Twelve bosons on Haldane's sphere at 2l = 10 with softened Coulomb repulsion

N = 12 bosons share the 11 orbitals of one Landau level on a sphere, a finite shell with l = 5. That is the value 2l = N − 2 of the Moore–Read ν = 1 state. With n_m the number of pairs of angular momentum 2l − m (m even), and Haldane's pseudopotentials V_m as coefficients,
H = 0.5789 n₀ + 0.3506 n₂ + 0.2807 n₄ + 0.2492 n₆ + 0.2338 n₈ + 0.228 n₁₀.
These are the rounded values for 1/√(r² + 1) (in units of e²/εℓ) in the n = 0 Landau level, with r the chord in magnetic lengths ℓ and radius √5. There is no neutralizing background. Bound the ground-state energy E.

Bounds are rounded outwards (lower ones down, upper ones up), and the certificate's constant down. Gaps come from the printed numbers.

The 6 numbers n_m ≥ 0 sum to 66. Spread evenly over the pair states they give 25.41, the mean energy of all 646,646 states. The occupations 30000600003 of the L_z orbitals give E ≤ 23.13. An unrestricted condensate (0.1 s) gives E ≤ 23.69. The best vector in 16,660 occupation states (0.7 s) gives E ≤ 22.03. Gaps to the best upper bound are given as shares of the 3.38 gained below that mean.

Minimizing ⟨H⟩ over mean n_m, under conditions that every state obeys, bounds E from below. The rank-k density multipole has the square G_k = 12 + 2 Σ R_k(m) n_m ≥ 0, where the 6j symbol in R_k(m) = 11(−1)^m{5 5 10−m; 5 5 k} makes it a polynomial in x = (10 − m)(11 − m)/60 − 1: R₁ = x, R₂ = (60 x² + x − 20)/39.
With G₁ alone, the minimum 20.45 has n₂ = 27.6 and n₄ = 38.4, where R₁ ≈ 0.200, −0.300 and G₁ = 0. Dually, with rounded multipliers, every V_m ≥ 0.3226 + 0.1398 R₁, and Σ R_k n_m ≥ −6, so E ≥ 66·0.3226 − 6·0.1398 ≥ 20.45.
With G₁ and G₂ alone, the minimum 21.20 has n₀ ≈ 0.172, n₂ = 945/19 and n₁₀ = 177/11, where R₂ ≈ 0.577, −0.446, 1.000 and G₁ = G₂ = 0. Dually, again with rounded multipliers, every V_m ≥ 0.3489 + 0.2125 R₁ + 0.0916 R₂, so E ≥ 66·0.3489 − 6·0.3041 ≥ 21.20.
With G₁, …, G₃ alone, the minimum 21.82 has n₀ ≈ 5.72, n₂ ≈ 35.17, n₆ = 144/7 and n₈ ≈ 4.54, where R₃ ≈ 0.330, −0.338, 0.295, −0.451 and G₁ = G₂ = G₃ = 0.
Each row gives the bound, and the multipole that its minimum violates most, both from unrounded n_m.
conditions | E ≥ | gap | worst multipole | time
G_k, k ≤ 1 | 20.45 | 47% | G₂ = −42 | <1 ms
G_k, k ≤ 2 | 21.20 | 25% | G₃ = −54 | <1 ms
G_k, k ≤ 3 | 21.82 | 6.2% | all ≥ 0 | <1 ms
Onsager's choice, subtracting the potential's own multipole expansion, gives 21.72 (gap 9.2%).

A rounded certificate for the full linear program subtracts
0.097 G₁ + 0.043 G₂ + 0.012 G₃
from H, leaving the constant −1.8240 and pair energies ≥ 0.3581. So E ≥ 66·0.3581 − 1.8240 ≥ 21.81. The best trial state's excess of 0.22 over that sits, by unrounded values, in G₃ (39%), G₂ (28%), n₄ (24%) and n₀ (6%), with the other 3% in smaller terms. The unrounded certificate, which isn't printed, proves the stronger 21.82.

In all, 21.82 ≤ E ≤ 22.03, with the lower bound from the unrounded certificate.

The mean n_m at each optimum, and the structure factor from all the unrounded n_m (uncertified):
m | x | spread evenly | linear program | best trial
0 | 0.83 | 21.00 | 5.72 | 7.64
2 | 0.20 | 17.00 | 35.17 | 27.70
4 | −0.30 | 13.00 | 0 | 11.59
6 | −0.67 | 9.00 | 20.57 | 12.18
8 | −0.90 | 5.00 | 4.54 | 5.93
10 | −1.00 | 1.00 | 0 | 0.98
G_k/12 for k = 1, …, 10, linear program: 0, 0, 0, 0.60, 4.52, 3.29, 0.94, 1.47, 2.72, 1.97.
Best trial: 0, 0.11, 0.58, 1.59, 2.79, 2.54, 1.98, 1.93, 2.17, 2.08.

Adding ⟨H⟩ ≤ 22.03 and extremizing each quantity proves that every ground state has 5.72 ≤ ⟨n₀⟩ ≤ 8.27, 22.04 ≤ ⟨n₂⟩ ≤ 35.40, ⟨G₅⟩ ≤ 54.25 and G₁ ≤ 2.07. As L(L + 1) = 30 G₁, its angular momentum is L ≤ 7, out of a possible 60.